Casimir bounds for Mn₄ as a triangle with a dangling site

Sites 1, 2 are Mn³⁺ (s = 2); sites 3, 4 are Mn⁴⁺ (s = 3/2). H = Σ J Sᵢ·Sⱼ over 4 bonds (model values, cm⁻¹):
J = 30 on 3–4
J = 20 on 1–3, 2–3
J = 10 on 1–2
Bound E₀, the lowest of its 400 energies, by splitting H into solvable pieces.

Bounds are rounded outwards (lower ones down, upper ones up). Gaps, the slack and its shares come from the printed numbers.

If H is a sum of pieces, E₀ is at least the sum of their lowest eigenvalues. S(A) sums the spins on the sites A, so S(A)² = Σ s(s+1) + 2Σ Sᵢ·Sⱼ. Two such spins of sizes a and b, coupled to c (written a ⊗ b → c), have S(A)·S(B) = [c(c+1) − a(a+1) − b(b+1)]/2. Images are under (1 2).

Minimizing each bond, E₀ ≥ −10×2×(2 + 1) − 2×20×(3/2)×(2 + 1) − 30×(3/2)×(3/2 + 1) = −352.5. That would need S₃·S(1,2,4) = −2×4.5 − 3.75 = −12.75, below its minimum −9.75.

A star is a site with some of its neighbours. A linear program shares the couplings among stars:
  5 S₁·S(2,3) ≥ −5×2×(7/2 + 1) = −45; likewise S₂·S(1,3)
  15 S₃·S(1,4) ≥ −15×(3/2)×(7/2 + 1) = −101.25; likewise S₃·S(2,4)
Pairs in several pieces get their full J: 2×5 = 10 on 1–2; 15 + 5 = 20 on 1–3; 2×15 = 30 on 3–4 (and pairs equivalent by symmetry). So E₀ ≥ −2×45 − 2×101.25 = −292.5. No weights do better: ⟨Sᵢ·Sⱼ⟩ = −6 on 1–2; −3 on 1–3, 2–3; −3.75 on 3–4 obeys all such inequalities at this energy. But it makes S(1,2,3)² = 15.75 + 2×(−6 − 2×3) = −8.25, below its minimum 0.75.

Adding triangles:
  5 S(1,2,3)² ≥ 5×(1/2)×(3/2) = 3.75
  10 S₃·S(1,4) ≥ −10×(3/2)×(7/2 + 1) = −67.5; likewise S₃·S(2,4)
  10 S₃·S₄ ≥ −10×(3/2)×(3/2 + 1) = −37.5
Pairs in several pieces get their full J: 2×10 = 20 on 1–3; 3×10 = 30 on 3–4 (and pairs equivalent by symmetry). Subtract the squares' s(s+1) terms, 10×6 + 5×3.75 = 78.75. So E₀ ≥ 3.75 − 2×67.5 − 37.5 − 78.75 = −247.5.

S(A)², S(B)² and S(A)·S(B) commute, so mixed pieces are solvable too, bonded or not:
  20 S₃·S(1,2,4) + (10/3) S(1,2,4)² is least at 3/2 ⊗ 9/2 → 3: 20×(−33/4) + (10/3)×(99/4) = −165/2
  −(20/3) S₄·S(1,2) + (5/3) S(1,2)² is least at 3/2 ⊗ 3 → 9/2: −(20/3)×(9/2) + (5/3)×12 = −10
  10 S₃·S₄ ≥ −10×(3/2)×(3/2 + 1) = −75/2
Pairs in several pieces get their full J: 20/3 + 10/3 = 10 on 1–2; 20/3 − 20/3 = 0 on 1–4; 20 + 10 = 30 on 3–4. Subtract the squares' s(s+1) terms, (10/3)×(15/4) + 10×6 = 145/2. So E₀ ≥ −165/2 − 10 − 75/2 − 145/2 = −405/2.

Any state's mean energy bounds E₀ from above. A collinear state with 3 down frustrates 1–2 and gives −67.5 − 2×60 + 40 = −147.5. In a coupled state Sᵢ acts as gᵢS(A) (projection theorem), with g = 1 at first. Joining A to B adds the energy K times the product S(A)·S(B), where K = Σ J gᵢgⱼ over the bonds between them:
  S₁ with S₂, 2 ⊗ 2 → 2: product (6 − 6 − 6)/2 = −3, K = 10, energy −30; g scales by 1/2 and 1/2.
  S(1,2) with S₄, 2 ⊗ 3/2 → 7/2: product (15.75 − 6 − 3.75)/2 = 3, K = 0, energy 0; g scales by (6 + 3)/15.75 = 4/7 and 3/7.
  S(1,2,4) with S₃, 7/2 ⊗ 3/2 → 2: product (6 − 15.75 − 3.75)/2 = −6.75, K = 2×20×(2/7) + 30×(3/7) = 170/7, energy −2295/14.
So E₀ ≤ −30 − 2295/14 = −2715/14, with S = 2.

method | certified E₀ | relative gap to −195.06
4 bonds | ≥ −352.50 | 81%
+ 6 stars | ≥ −292.50 | 50%
+ 1 triangle | ≥ −247.50 | 27%
3 pieces as above | ≥ −202.50 | 3.8%
SDP, ⟨O†O⟩ ≥ 0 for O linear in the spins (4 moments, <0.1 s) | ≥ −247.51 | 27%
SDP, O quadratic (17 moments, <0.1 s) | ≥ −195.72 | 0.34%
collinear | ≤ −147.50 | 24%
coupled | ≤ −193.92 | 0.58%
diagonalization (blocks ≤ 13, <0.1 s) | −195.07 to −195.06 | 0

Uncertified ⟨Sᵢ·Sⱼ⟩, averaged over images, in the ground state (coupled state in brackets): −3.00 (−3.00) on 1–2, −1.80 (−1.93) on 1–3, −3.10 (−2.89) on 3–4. The last split's slack, −195.06 + 202.5 = 7.44, divides among its pieces by how far their means in that state (from unrounded correlations) exceed their minima:
piece | mean | minimum | share with images
10 S₃·S₄ | −31.0 | −37.5 | 87%
20 S₃·S(1,2,4) + (10/3) S(1,2,4)² | −81.88 | −82.5 | 8%
−(20/3) S₄·S(1,2) + (5/3) S(1,2)² | −9.69 | −10 | 4%
Rounding makes the shares total 99%.

Diagonalization finds S = 2 for the ground state. It puts other total spins, led by 3, above −193.66, so at least 1.4 cm⁻¹ higher.